Local energies of the spin-½ XYZ chain with a field along z

Each site n ∈ ℤ has a spin Sₙ of length ½ (ħ = 1), and

H = Σₙ [SˣₙSˣₙ₊₁ + 0.25 SʸₙSʸₙ₊₁ + 2 SᶻₙSᶻₙ₊₁ − Sᶻₙ].

Bound the ground-state energy per site, e, by Barta's inequality with Jastrow functions.

Bounds are rounded outwards (lower ones down, upper ones and ⟨H⟩ up), but a fraction's decimal after ≈ is rounded to the nearest. Gaps come from the printed bounds.

Turning S₁, S₃, … by π about z leaves no positive off-diagonal element. The ground state is then nonnegative, so for any ψ > 0, e is an average of the local energy Hψ/ψ per site over configurations, and at least its minimum.

For ψ = 1 the local energy is −0.1875 on the repeated pattern ↑, 0.8125 on ↓, −0.8125 on ↑↓, −29/48 on ↑↑↓ and −0.5 on ↑↑↑↓, and a search of all patterns finds nothing lower than −0.8125.

For ψ = Πₙ u^(2 SᶻₙSᶻₙ₊₁), lowering Sᶻₙ and lowering Sᶻₙ₊₁ multiplies ψ by u^(−2Sᶻₙ₋₁ − 2Sᶻₙ₊₂); lowering Sᶻₙ and raising Sᶻₙ₊₁, by u^(−2Sᶻₙ₋₁ + 2Sᶻₙ₊₂) (with the values before the move).

pattern | local energy | at u = 4/7
↑ | −0.1875u⁻² | −0.5742
↓ | 1 − 0.1875u⁻² | 0.4258
↑↓ | −0.5 − 0.3125u² | −0.6020
↑↑↓ | −13/24 − 0.0625u² | −0.5621
↑↑↓↓ | −0.15625u⁻² − 0.09375u² | −0.5091

Each piece of the local energy depends on at most four consecutive spins, so a configuration is a path through overlapping words, and the lowest is a cycle. The table shows a few, including the lowest from a search of them all, the pattern ↑↓, so e ≥ −59/98 ≈ −0.6020.

A matrix-product state of bond dimension 32 gives e ≤ −0.5515. Each row below optimizes one factor for every product of z components of its type. The factors printed above were simplified, so a row of the same type can do better. A gap is the distance to −0.5515 as a fraction of |e| ≈ 0.5515.

products | factors | e ≥ | gap | some lowest patterns | ⟨H⟩ in ψ | time
one site | 1 | −0.8125 | 47% | ↑↓ | −0.24999 | 0.01 s
pairs, distance ≤ 1 | 2 | −0.588 | 6.6% | ↑, ↑↓, ↑↑↓↓ | −0.485 | 0.01 s
pairs, distance ≤ 2 | 3 | −0.587 | 6.4% | ↑, ↓, ↑↓ | −0.506 | 0.01 s
pairs, distance ≤ 3 | 4 | −0.579 | 5.0% | ↑, ↓, ↑↓ | −0.505 | 0.01 s
pairs, distance ≤ 4 | 5 | −0.574 | 4.1% | ↑, ↓, ↑↓ | −0.511 | 0.03 s
pairs, distance ≤ 5 | 6 | −0.572 | 3.7% | ↑↓, ↑↑↓, ↑↑↓↑↓ | −0.510 | 0.09 s
pairs, distance ≤ 6 | 7 | −0.572 | 3.7% | ↑↓, ↑↑↓, ↑↑↓↑↓ | not computed | 0.2 s
degree ≤ 4, distance ≤ 4 | 15 | −0.5609 | 1.7% | ↑↓, ↑↓↓↓↓, ↑↑↑↑↑↓ | −0.531 | 0.1 s
degree ≤ 4, distance ≤ 5 | 26 | −0.5576 | 1.1% | ↑↑↑↑↑↓, ↑↑↓↑↑↓↓, ↑↑↓↑↓↑↓ | −0.539 | 0.4 s

So local energies and that state give −0.5576 ≤ e ≤ −0.5515. The lower bound comes from the optimized factors of the row “degree ≤ 4, distance ≤ 5”, by a separate certificate that is not printed. For comparison, locally translation-invariant density matrices on seven spins give e ≥ −0.5571 (0.4 s). Altogether, with those density matrices, −0.5571 ≤ e ≤ −0.5515.